A one-dimensional mixture of three Bose gases and two Fermi gases with contact repulsion

Spinless particles fill an infinite line, with ħ = 1, total density 1 and pair potentials λc δ(x − x′). We bound the ground-state energy per particle, E, at λ = 0.05, 0.1, 0.5 and 5.

Species | Density | Mass | c with A | c with B | c with C | c with D | c with E
A (boson) | 0.3 | 1 | 4 | 3 | 1 | 1 | 0
B (boson) | 0.2 | 4 | 3 | 3 | 3 | 0 | 5
C (boson) | 0.3 | 1 | 1 | 3 | 6 | 1 | 4
D (fermion) | 0.1 | 1 | 1 | 0 | 1 | – | 1
E (fermion) | 0.1 | 2 | 0 | 5 | 4 | 1 | –

Bounds on E and e(γ) are rounded outwards (lower ones down, upper ones up). Gaps come from the printed numbers.

A Lieb–Liniger gas of density n, inverse mass μ and coupling g has the energy density μn³e(γ)/2, with γ = g/(μn). Here e rises from γ at weak coupling to π²/3, and is enclosed from its integral equation, at the unrounded γ. The lowest state of any symmetry is bosonic, so this is a lower bound for any set of species that share μ and g. Split H into such pieces, where the μ's of those that hold a species add to at most its 1/mass, and the g's of those that hold a pair to at most its λc. The pieces' energies add to a lower bound. Like fermions never meet, so their coupling counts as ∞.

λ | Piece | n | μ | g | γ | e(γ) ≥ | Energy
0.05 | ABC | 0.8 | 0.11 | 0.05 | 0.568 | 0.4070 | 0.01146
0.05 | BCE | 0.6 | 0.14 | 0.1 | 1.19 | 0.7290 | 0.01102
0.05 | CDE | 0.5 | 0.17 | 0.05 | 0.588 | 0.4189 | 0.00445
0.05 | AD | 0.4 | 0.21 | 0.05 | 0.595 | 0.4230 | 0.00284
0.05 | CE | 0.4 | 0.185 | 0.05 | 0.676 | 0.4691 | 0.00278
0.05 | A | 0.3 | 0.68 | 0.1 | 0.490 | 0.3599 | 0.00330
0.05 | C | 0.3 | 0.395 | 0.05 | 0.422 | 0.3170 | 0.00169
0.05 | D | 0.1 | 0.62 | ∞ | ∞ | 3.289 | 0.00102
0.05 | E | 0.1 | 0.005 | ∞ | ∞ | 3.289 | 0.00001
So E ≥ 0.0385. Unused coupling: AB 0.1, BE 0.15.
0.1 | ABC | 0.8 | 0.11 | 0.1 | 1.14 | 0.7041 | 0.01983
0.1 | BCE | 0.6 | 0.136 | 0.2 | 2.45 | 1.196 | 0.01757
0.1 | CDE | 0.5 | 0.2 | 0.1 | 1.00 | 0.6391 | 0.00799
0.1 | AD | 0.4 | 0.28 | 0.1 | 0.893 | 0.5855 | 0.00525
0.1 | CE | 0.4 | 0.164 | 0.1 | 1.52 | 0.8721 | 0.00458
0.1 | A | 0.3 | 0.61 | 0.2 | 1.09 | 0.6837 | 0.00563
0.1 | C | 0.3 | 0.39 | 0.1 | 0.855 | 0.5658 | 0.00298
0.1 | D | 0.1 | 0.52 | ∞ | ∞ | 3.289 | 0.00086
So E ≥ 0.0646. Unused coupling: AB 0.2, BE 0.3.
0.5 | ABC | 0.8 | 0.077 | 0.25 | 4.06 | 1.596 | 0.0315
0.5 | ACD | 0.7 | 0.25 | 0.25 | 1.43 | 0.8327 | 0.0357
0.5 | BCE | 0.6 | 0.173 | 1.25 | 12.0 | 2.436 | 0.0455
0.5 | CDE | 0.5 | 0.14 | 0.247 | 3.53 | 1.481 | 0.0130
0.5 | AD | 0.4 | 0.18 | 0.247 | 3.43 | 1.459 | 0.0084
0.5 | CE | 0.4 | 0.186 | 0.5 | 6.72 | 2.009 | 0.0120
0.5 | A | 0.3 | 0.493 | 1.253 | 8.47 | 2.189 | 0.0146
0.5 | C | 0.3 | 0.174 | 0.503 | 9.64 | 2.284 | 0.0054
0.5 | D | 0.1 | 0.43 | ∞ | ∞ | 3.289 | 0.0007
0.5 | E | 0.1 | 0.001 | ∞ | ∞ | 3.289 | 2×10⁻⁶
So E ≥ 0.166. Unused coupling: AB 1.25, AD 0.003, BE 1.25, CD 0.003, CE 0.003, DE 0.253.
5 | ABC | 0.8 | 0.19 | 1.5 | 9.87 | 2.301 | 0.1119
5 | ACD | 0.7 | 0.67 | 3.5 | 7.46 | 2.092 | 0.2404
5 | BCE | 0.6 | 0.06 | 13.5 | 375 | 3.255 | 0.0211
5 | CDE | 0.5 | 0.08 | 1.47 | 36.8 | 2.960 | 0.0148
5 | AD | 0.4 | 0.14 | 1.47 | 26.3 | 2.843 | 0.0127
5 | DE | 0.2 | 0.106 | 3.53 | 167 | 3.212 | 0.0014
5 | D | 0.1 | 0.004 | ∞ | ∞ | 3.289 | 7×10⁻⁶
5 | E | 0.1 | 0.254 | ∞ | ∞ | 3.289 | 0.0004
So E ≥ 0.402. Unused coupling: AA 13.53, AB 13.5, AD 0.03, BE 11.5, CC 10.03, CD 0.03, CE 5.03.

From above, a group of species shares one Lieb–Liniger wavefunction, with μ averaged over its particles and g over its pairs. Groups that overlap are independent, and add the mean field λc n n′ for each two of their species. Separate domains divide the line; n is then the density inside one, and its energy is weighted by its share.

λ | Group | Domain (share) | n | μ | g | γ | e(γ) ≤ | Energy
0.05 | A | 1 (0.8) | 0.375 | 1 | 0.2 | 0.533 | 0.3863 | 0.00815
0.05 | C | 1 (0.8) | 0.375 | 1 | 0.3 | 0.800 | 0.5372 | 0.01133
0.05 | D | 1 (0.8) | 0.125 | 1 | ∞ | ∞ | 3.290 | 0.00257
0.05 | E | 1 (0.8) | 0.125 | 0.5 | ∞ | ∞ | 3.290 | 0.00129
0.05 | B | 2 (0.2) | 1 | 0.25 | 0.15 | 0.600 | 0.4259 | 0.01065
Mean field adds 0.01750, so E ≤ 0.0515.
0.1 | A | 1 (0.79) | 30/79 | 1 | 0.4 | 1.05 | 0.6650 | 0.01438
0.1 | C | 1 (0.79) | 30/79 | 1 | 0.6 | 1.58 | 0.8946 | 0.01935
0.1 | D | 1 (0.79) | 10/79 | 1 | ∞ | ∞ | 3.290 | 0.00264
0.1 | E | 1 (0.79) | 10/79 | 0.5 | ∞ | ∞ | 3.290 | 0.00132
0.1 | B | 2 (0.21) | 20/21 | 0.25 | 0.3 | 1.26 | 0.7604 | 0.01724
Mean field adds 0.03544, so E ≤ 0.0904.
0.5 | A | 1 (0.74) | 15/37 | 1 | 2 | 4.93 | 1.758 | 0.0433
0.5 | C | 1 (0.74) | 15/37 | 1 | 3 | 7.40 | 2.087 | 0.0515
0.5 | E | 1 (0.74) | 5/37 | 0.5 | ∞ | ∞ | 3.290 | 0.0015
0.5 | B | 2 (0.26) | 10/13 | 0.25 | 1.5 | 7.80 | 2.127 | 0.0315
0.5 | D | 2 (0.26) | 5/13 | 1 | ∞ | ∞ | 3.290 | 0.0243
Mean field adds 0.1419, so E ≤ 0.294.
5 | A | 1 (0.4) | 0.75 | 1 | 20 | 26.7 | 2.850 | 0.2405
5 | E | 1 (0.4) | 0.25 | 0.5 | ∞ | ∞ | 3.290 | 0.0051
5 | B | 2 (0.2) | 1 | 0.25 | 15 | 60.0 | 3.082 | 0.0771
5 | D | 2 (0.2) | 0.5 | 1 | ∞ | ∞ | 3.290 | 0.0411
5 | C | 3 (0.4) | 0.75 | 1 | 30 | 40.0 | 2.985 | 0.2519
So E ≤ 0.616.

Method | λ = 0.05 | λ = 0.1 | λ = 0.5 | λ = 5
E ≥, pieces of one species (0.04 s per λ) | 0.0187 | 0.0292 | 0.063 | 0.090
E ≥, pieces of up to two species (0.1 s) | 0.0334 | 0.0560 | 0.144 | 0.273
E ≥, pieces of up to three species (0.2 s) | 0.0385 | 0.0646 | 0.166 | 0.402
E ≥, pieces of up to four species (0.2 s) | 0.0385 | 0.0646 | 0.166 | 0.402
E ≥, pieces of up to five species (0.2 s) | 0.0385 | 0.0646 | 0.166 | 0.402
E ≤, all independent | 0.0558 | 0.1033 | 0.434 | 3.791
E ≤, one group | 1.3160 | 1.3160 | 1.316 | 1.316
E ≤, all apart | 0.1520 | 0.2336 | 0.580 | 1.095
E ≤, best grouping | 0.0515 | 0.0904 | 0.294 | 0.616
best gap/upper bound | 25% | 29% | 44% | 35%